A sum of squares for six Majorana fermions with eight couplings

The γᵢ are Hermitian, with γᵢγⱼ + γⱼγᵢ = 2δᵢⱼ, and act on 8 states, of both fermion parities. A string is a Hermitian product such as iγ₁γ₂, and squares to 1. Enclose the lowest eigenvalue E₀ of
  (a) H = −iγ₁γ₃ + 4iγ₁γ₄ + 4iγ₄γ₅ − iγ₄γ₆ − 4γ₁γ₂γ₃γ₆ + 3γ₁γ₃γ₄γ₆ + 3γ₁γ₄γ₅γ₆ − γ₂γ₃γ₄γ₅
  (b) H = −4iγ₁γ₃ − 2iγ₁γ₄ − 2iγ₄γ₅ − iγ₄γ₆ − 2γ₁γ₂γ₃γ₆ + γ₁γ₃γ₄γ₆ + γ₁γ₄γ₅γ₆ − 3γ₂γ₃γ₄γ₅

Bounds are rounded outwards (lower ones down, upper ones up). Unless stated otherwise, percentages come from the rounded numbers as printed.

(a) Giving each term its own lowest eigenvalue, E₀ ≥ −21. The aim is to write the energy as a constant plus squares A†A, whose means cannot be negative. Take
  A₁ = 2 − 6iγ₁γ₃ − 2γ₁γ₆ − iγ₁γ₂γ₄γ₅ + 4iγ₃γ₄γ₅γ₆
    A₁†A₁ = 61 − 24iγ₁γ₃ − 24iγ₃γ₆ − 12γ₂γ₃γ₄γ₅ + 48γ₁γ₄γ₅γ₆ + 8γ₁γ₂γ₃γ₆
  A₂ = 4γ₁γ₄γ₅γ₆ + 9γ₂γ₃γ₄γ₅ − 4iγ₂γ₃ − 4iγ₁γ₂γ₃γ₅ + iγ₂γ₃γ₅γ₆ − 3γ₁γ₂γ₅γ₆
    A₂†A₂ = 139 − 72γ₁γ₂γ₃γ₆ − 32iγ₁γ₂γ₃γ₄γ₅γ₆ + 72iγ₄γ₅ + 72iγ₁γ₄ − 18iγ₄γ₆ + 54γ₁γ₃γ₄γ₆ + 24iγ₃γ₆ + 6iγ₁γ₃
Let W = A₁†A₁ + A₂†A₂, and compare it with the energy term by term:
operator | coefficient in W | in 18H
iγ₁γ₃ | −24 + 6 = −18 | −18
iγ₁γ₄ | 72 | 72
iγ₄γ₅ | 72 | 72
iγ₄γ₆ | −18 | −18
γ₁γ₂γ₃γ₆ | 8 − 72 = −64 | −72
γ₁γ₃γ₄γ₆ | 54 | 54
γ₁γ₄γ₅γ₆ | 48 | 54
γ₂γ₃γ₄γ₅ | −12 | −18
iγ₃γ₆ | −24 + 24 = 0 | 0
iγ₁γ₂γ₃γ₄γ₅γ₆ | −32 | 0
1 | 61 + 139 = 200 | 0
So 18H = W − 200 − 8γ₁γ₂γ₃γ₆ + 6γ₁γ₄γ₅γ₆ − 6γ₂γ₃γ₄γ₅ + 32iγ₁γ₂γ₃γ₄γ₅γ₆. As ⟨W⟩ ≥ 0 and no string's mean exceeds 1 in size, E₀ ≥ (−200 − 8 − 6 − 6 − 32)/18 = −14.

For an upper bound, start from the state with iγ₂γ₃ = 1, iγ₄γ₅ = iγ₁γ₆ = −1. With c = cos θ and s = sin θ, U = exp(iθG/2) has U†PU = cP + i·sPG if P anticommutes with G. Apply U in turn for
  G = iγ₁γ₅, c₁ = 12/13, s₁ = 5/13
  G = iγ₃γ₅, c₂ = 24/25, s₂ = 7/25
Only products of the fixed strings have nonzero means in the starting state, so ⟨iγ₁γ₃⟩ = ⟨iγ₄γ₆⟩ = 0, ⟨iγ₁γ₄⟩ = −s₁ = −5/13, ⟨iγ₄γ₅⟩ = −c₁c₂ = −288/325, ⟨γ₁γ₂γ₃γ₆⟩ = c₁c₂ = 288/325, ⟨γ₁γ₃γ₄γ₆⟩ = −s₂ = −7/25, ⟨γ₁γ₄γ₅γ₆⟩ = −c₂ = −24/25, ⟨γ₂γ₃γ₄γ₅⟩ = c₁ = 12/13. This gives ⟨H⟩ = 4·(−5/13) + 4·(−288/325) − 4·(288/325) + 3·(−7/25) + 3·(−24/25) − 12/13 = −4313/325 ≤ −13.2707.

Hence −14 ≤ E₀ ≤ −13.2707, a gap of 5.5% of the trial energy's depth below the spectrum's mean (at 0). Numerically (uncertified) E₀ ≈ −13.6092, so the lower bound has 54% of the slack. Of the unrounded lower bound's slack in the ground state, in shares rounded to add up, the squares in turn hold 19%, 39%, and the leftover terms 42%.

(b) Term by term, E₀ ≥ −16. Take
  A₁ = 4 − iγ₁γ₄ − 2iγ₄γ₅ − iγ₄γ₆ − 2γ₁γ₂γ₃γ₆ + γ₁γ₃γ₄γ₆
    A₁² = 27 − 8iγ₁γ₄ − 16iγ₄γ₅ − 8iγ₄γ₆ − 16γ₁γ₂γ₃γ₆ + 8γ₁γ₃γ₄γ₆ − 2iγ₃γ₆ + 8iγ₁γ₂γ₃γ₄γ₅γ₆ + 2iγ₁γ₃
  A₂ = 6 + 2γ₁γ₂γ₃γ₆ − 12γ₂γ₃γ₄γ₅ − γ₃γ₅ + iγ₃γ₆ − 2iγ₁γ₂γ₃γ₅ + 8iγ₁γ₂γ₄γ₅
    A₂†A₂ = 254 + 24γ₁γ₂γ₃γ₆ − 144γ₂γ₃γ₄γ₅ + 12iγ₃γ₆ + 48γ₁γ₄γ₅γ₆ + 6iγ₅γ₆ − 48iγ₁γ₄ − 192iγ₁γ₃
Let W = 6A₁² + A₂†A₂:
operator | in W | in 48H
iγ₁γ₃ | 6·2 − 192 = −180 | −192
iγ₁γ₄ | 6·(−8) − 48 = −96 | −96
iγ₄γ₅ | 6·(−16) = −96 | −96
iγ₄γ₆ | 6·(−8) = −48 | −48
γ₁γ₂γ₃γ₆ | 6·(−16) + 24 = −72 | −96
γ₁γ₃γ₄γ₆ | 6·8 = 48 | 48
γ₁γ₄γ₅γ₆ | 48 | 48
γ₂γ₃γ₄γ₅ | −144 | −144
iγ₃γ₆ | 6·(−2) + 12 = 0 | 0
iγ₁γ₂γ₃γ₄γ₅γ₆ | 6·8 = 48 | 0
iγ₅γ₆ | 6 | 0
1 | 6·27 + 254 = 416 | 0
So 48H = W − 416 − 12iγ₁γ₃ − 24γ₁γ₂γ₃γ₆ − 48iγ₁γ₂γ₃γ₄γ₅γ₆ − 6iγ₅γ₆. Thus E₀ ≥ (−416 − 12 − 24 − 48 − 6)/48 = −253/24 ≥ −10.5417.

For an upper bound, start from the state with iγ₁γ₃ = iγ₄γ₅ = iγ₂γ₆ = 1. Apply U in turn for
  G = γ₁γ₂γ₄γ₅, c₁ = 21/29, s₁ = 20/29
  G = iγ₂γ₄, c₂ = 12/13, s₂ = 5/13
  G = iγ₁γ₅, c₃ = 40/41, s₃ = 9/41
Then ⟨iγ₁γ₃⟩ = c₁c₃ = 840/1189, ⟨iγ₁γ₄⟩ = c₂s₃ = 108/533, ⟨iγ₄γ₅⟩ = ⟨γ₁γ₂γ₃γ₆⟩ = c₂c₃ = 480/533, ⟨iγ₄γ₆⟩ = c₁s₂ = 105/377, ⟨γ₁γ₃γ₄γ₆⟩ = −s₂c₃ = −200/533, ⟨γ₁γ₄γ₅γ₆⟩ = −s₁c₂ = −240/377, ⟨γ₂γ₃γ₄γ₅⟩ = s₁c₃ = 800/1189. This gives ⟨H⟩ = −4·(840/1189) − 2·(108/533) − 2·(480/533) − 105/377 − 2·(480/533) − 200/533 − 240/377 − 3·(800/1189) ≤ −10.1422.

Hence −10.5417 ≤ E₀ ≤ −10.1422, a gap of 3.9% of the trial energy's depth below the spectrum's mean (at 0). Numerically E₀ ≈ −10.2318, so the lower bound has 78% of the slack. The squares hold 18%, 10%, and the leftover terms 72%.